The second gap of the optical superlattice −8 cos 4x + 8 cos 6x + 4 cos 8x

An atom on the infinite line has H = −d²/dx² + V with V = −8 cos 4x + 8 cos 6x + 4 cos 8x, of period π, in recoil units. Bound the gap between bands 2 and 3.

Bounds are rounded outwards (lower ones down, upper ones up). Percentages, and bounds on the gap for this V, come from the printed numbers.

V is even, so by Floquet theory gap n lies between the levels aₙ and bₙ that grow out of cos nx and sin nx. Here they are a₂ and b₂, of period π. Subdividing the period proves V ≥ v = −12.1, against −20 from the amplitudes alone.

a₂ is the second level among 1, cos 2x, cos 4x, …, where
V × 1 = −8 cos 4x + 8 cos 6x + 4 cos 8x
V cos 2x = −4 cos 2x + 4 cos 4x − 2 cos 6x + 4 cos 8x + 2 cos 10x
V cos 4x = −4 + 4 cos 2x + 2 cos 4x − 4 cos 8x + 4 cos 10x + 2 cos 12x
Twice the mean of f(H − E)g, for f and g up to cos 4x, is the matrix

  [−2E, 0, −8]
  [0, −E, 4]
  [−8, 4, 18 − E]

At E = 0.01 its pivots in Gaussian elimination (exact in sign) are −0.0200, −0.0100 and 4818. As two are negative, min–max gives a₂ < 0.01. On the omitted waves H − E ≥ q² + v − E, where q ≥ 6 is the wave number. So the Schur complement is at least the matrix minus Σ uuᵀ/(q² + v − E), with u each wave's column of couplings. For the lower bound take E = −0.59:

omitted | u | denominator
cos 6x | (8, −2, 0) | 36 − 12.1 + 0.59 = 24.49
cos 8x | (4, 4, −4) | 64 − 12.1 + 0.59 = 52.49
cos 10x | (0, 2, 4) | 100 − 12.1 + 0.59 = 88.49
cos 12x | (0, 0, 2) | 144 − 12.1 + 0.59 = 132.49

The entries that change are
(1, 1): 1.18 − 64/24.49 − 16/52.49 ≈ −1.73813
(1, 2): 0 + 16/24.49 − 16/52.49 ≈ 0.34851
(1, 3): −8 + 16/52.49 ≈ −7.69518
(2, 2): 0.59 − 4/24.49 − 16/52.49 − 4/88.49 ≈ 0.07665
(2, 3): 4 + 16/52.49 − 8/88.49 ≈ 4.21441
(3, 3): 18.59 − 16/52.49 − 16/88.49 − 4/132.49 ≈ 18.07418

The pivots become −1.74, 0.147 and 3.44. As only one is negative, a₂ ≥ −0.59.

b₂ is the lowest level among sin 2x, sin 4x, sin 6x, …, where
V sin 2x = 4 sin 2x − 4 sin 4x − 6 sin 6x + 4 sin 8x + 2 sin 10x
V sin 4x = −4 sin 2x − 2 sin 4x − 4 sin 8x + 4 sin 10x + 2 sin 12x
V sin 6x = −6 sin 2x − 4 sin 10x + 4 sin 12x + 2 sin 14x
Up to sin 6x the matrix is

  [8 − E, −4, −6]
  [−4, 14 − E, 0]
  [−6, 0, 36 − E]

At E = 5.05 its pivots are 2.95, 3.53 and −0.0233. As one is negative, b₂ < 5.05. For the lower bound take E = 4.85:

omitted | u | denominator
sin 8x | (4, −4, 0) | 64 − 12.1 − 4.85 = 47.05
sin 10x | (2, 4, −4) | 100 − 12.1 − 4.85 = 83.05
sin 12x | (0, 2, 4) | 144 − 12.1 − 4.85 = 127.05
sin 14x | (0, 0, 2) | 196 − 12.1 − 4.85 = 179.05

The entries that change are
(1, 1): 3.15 − 16/47.05 − 4/83.05 ≈ 2.7618
(1, 2): −4 + 16/47.05 − 8/83.05 ≈ −3.7563
(1, 3): −6 + 8/83.05 ≈ −5.9037
(2, 2): 9.15 − 16/47.05 − 16/83.05 − 4/127.05 ≈ 8.5858
(2, 3): 0 + 16/83.05 − 8/127.05 ≈ 0.1297
(3, 3): 31.15 − 16/83.05 − 16/127.05 − 4/179.05 ≈ 30.8091

The pivots become 2.76, 3.48 and 0.240. As none is negative, b₂ ≥ 4.85.

So 4.84 ≤ b₂ − a₂ ≤ 5.64. With other numbers of waves in each sector:

waves | a₂ | b₂ | uncertainty/gap | time
2 | [−0.59, 0.01] | [4.2, 6.1] | 47% | 3 ms
3 | [−0.59, 0.01] | [4.85, 5.05] | 15% | 3 ms
4 | [−0.57, −0.05] | [4.87, 4.98] | 12% | 3 ms
5 | [−0.478, −0.444] | [4.882, 4.904] | 1.0% | 3 ms
6 | [−0.47363, −0.47280] | [4.88454, 4.88522] | 0.028% | 2 ms
7 | [−0.47362, −0.47286] | [4.88458, 4.88470] | 0.016% | 2 ms
8 | [−0.47359, −0.47337] | [4.884584, 4.884619] | 0.0048% | 2 ms
9 | [−0.4735749, −0.4735688] | [4.8845861, 4.8845889] | 0.00017% | 2 ms

The gap therefore lies in [5.3581549, 5.3581638]. Against b₂ ≈ 4.8846, the upper bound from three waves, 5.0493, is 0.1647 too high and the lower one, 4.8570, is 0.0276 too low. Using the smallest denominator throughout would leave it 0.1258 too low. Aronszajn's projection of V − v on the same waves leaves it 0.0239 too low.

Perturbatively, a₂ − b₂ is about twice the amplitude for scattering from wave number −2 to 2. Keeping only forward steps:
−2 → 2: −4
Twice that is about −8.00, which is 1.49 times the true value.

Changing one amplitude:

amplitude of cos 8x | a₂ − b₂
−4 | [−6.45, −6.44]
0 | [−5.95, −5.94]
2 | [−5.67, −5.66]
4 | [−5.36, −5.35]
8 | [−4.65, −4.64]
12 | [−3.69, −3.68]